Ising model on the checkerboard lattice, with J₁, J₂ and Y

The infinite checkerboard lattice consists of the integer points (x, y) with x + y odd, with metric R² = x² + y². Only symmetries that also keep the grid of points with x and y both even count. Each site has a spin σ = ±1, and H = Σ J σᵢσⱼ + Σ Y σᵢσⱼσₖσₗ, counting each pair once, with couplings labelled by symmetry class. Y acts on every image of the 4-site cluster (−1,0), (1,0), (0,1), (1,2) (4 per site).

class | R² | example | pairs per site
1 | 2 | (1,0) to (0,1) | 2
2 | 4 | (−1,0) to (1,0) | 1

Bound the ground-state energy per site, E₀, for (J₁, J₂, Y) = (3, 1, −1) and (−5, 1, 1).

With spatial averages C = ⟨σᵢσⱼ⟩ and U = ⟨σᵢσⱼσₖσₗ⟩, the energy per site is E = 2J₁C₁ + J₂C₂ + 4YU. An inequality that holds in every state of a small cluster can be averaged over all the cluster's symmetry images. That makes it a linear constraint on these moments in any configuration, periodic or not. Below, a, b, c, … are the values on a cluster's sites, in order, and brackets give the classes of their pairs. Each step adds a constraint that the last optimum violates, and minimizes E again. The steps were picked from a wider search, with the final certificate known.

For (3, 1, −1), E = 6C₁ + C₂ − 4U. Term by term, E ≥ −11 at the moments (C₁, C₂, U) = (−1, −1, 1).
On the right triangle a (−1,0), b (1,0), c (0,1) [ac, bc in class 1; ab in 2], ⟨(a+b+c)²⟩ = 3 + 4C₁ + 2C₂ ≥ 1, as the sum is odd, so L₁ = 1 + 2C₁ + C₂ ≥ 0. It was −2 at the last optimum; now linear programming gives E ≥ −9 at (−1, 1, 1).
On the 4-site cluster a (−1,0), b (1,0), c (0,1), d (1,2), add these lines, whose means follow the arrows:
  cd → C₁
  −ab → −C₂
  −abcd → −U
Over 2⁴ states the least sum is −1, so L₂ = 1 + C₁ − C₂ − U ≥ 0. It was −2; now E ≥ −19/3 at (−1/3, −1/3, 1).
On the centred square a (0,−1), b (2,−1), c (1,0), d (0,1), e (2,1), add:
  ad + be → 2C₂
  −(abcd + abce + acde + bcde) → −4U
Over 2⁵ states the least sum is −2, so L₃ = 1 + C₂ − 2U ≥ 0. It was −4/3; now E ≥ −5 at (−1/2, 0, 1/2).
The certificate is E + 5 = 2L₁ + 2L₂ + L₃, in which no term is negative. From above, a search of periodic cells suggests σ = −1 only where 3x + y ≡ 1, 3 mod 8 (8-site cell). Per cell 12 of 16 and 4 of 8 pairs are antiparallel, which matches the optimum, so E₀ = −5.
Relative to the ordering energy (a uniformly random configuration’s energy minus this one’s), 5, the gap went 120%, 80%, 27%, 0, and dropping one constraint reopens it to 53% (L₁), 80% (L₂) or 27% (L₃). For general couplings the multipliers are (3J₁ + J₂ + 2Y)/4 on L₁, (J₁ − J₂ − 2Y)/2 on L₂ and (J₂ − J₁ − 6Y)/4 on L₃. Varying Y alone, the proof holds for −5 ≤ Y ≤ −1/3. Below −5 the structure is beaten by σ = +1 everywhere, with moments (1, 1, 1). Above −1/3 it is beaten by σ = −1 only where x ≡ 1 mod 2 (2-site cell), with moments (−1, 1, −1).

For (−5, 1, 1), E = −10C₁ + C₂ + 4U. With L₁ to L₃, E ≥ −15 at (1, −1, −1).
On the sites of L₁, (a+b−c)² ≥ 1 gives L₄ = 1 − 2C₁ + C₂ ≥ 0. It was −2; now E ≥ −13 at (1, 1, −1).
On the sites of L₂, add:
  −cd → −C₁
  −ab → −C₂
  abcd → U
Over 2⁴ states the least sum is −1, so L₅ = 1 − C₁ − C₂ + U ≥ 0. It was −2; now E ≥ −23/3 at (1/3, −1/3, −1).
On the sites of L₃, add:
  ad + be → 2C₂
  abcd + abce + acde + bcde → 4U
Over 2⁵ states the least sum is −2, so L₆ = 1 + C₂ + 2U ≥ 0. It was −4/3; now E ≥ −7 at (1/2, 0, −1/2).
The certificate is E + 7 = (7/2)L₄ + 3L₅ + (1/2)L₆. Take σ = −1 only where x − y ≡ 1, 3 mod 8 (8-site cell). Per cell 4 of 16 and 4 of 8 pairs are antiparallel, which matches the optimum, so E₀ = −7.
Relative to the ordering energy, 7, the gap went 114%, 86%, 9.5%, 0, and dropping one constraint reopens it to 67% (L₄), 86% (L₅) or 9.5% (L₆). The simpler choice of σ = +1 everywhere has moments (1, 1, 1), so the certificate's nonzero term is L₆ = 4, and it lies (1/2)·4 = 2 above the lower bound.

The searches whose results were kept took 0.7 s.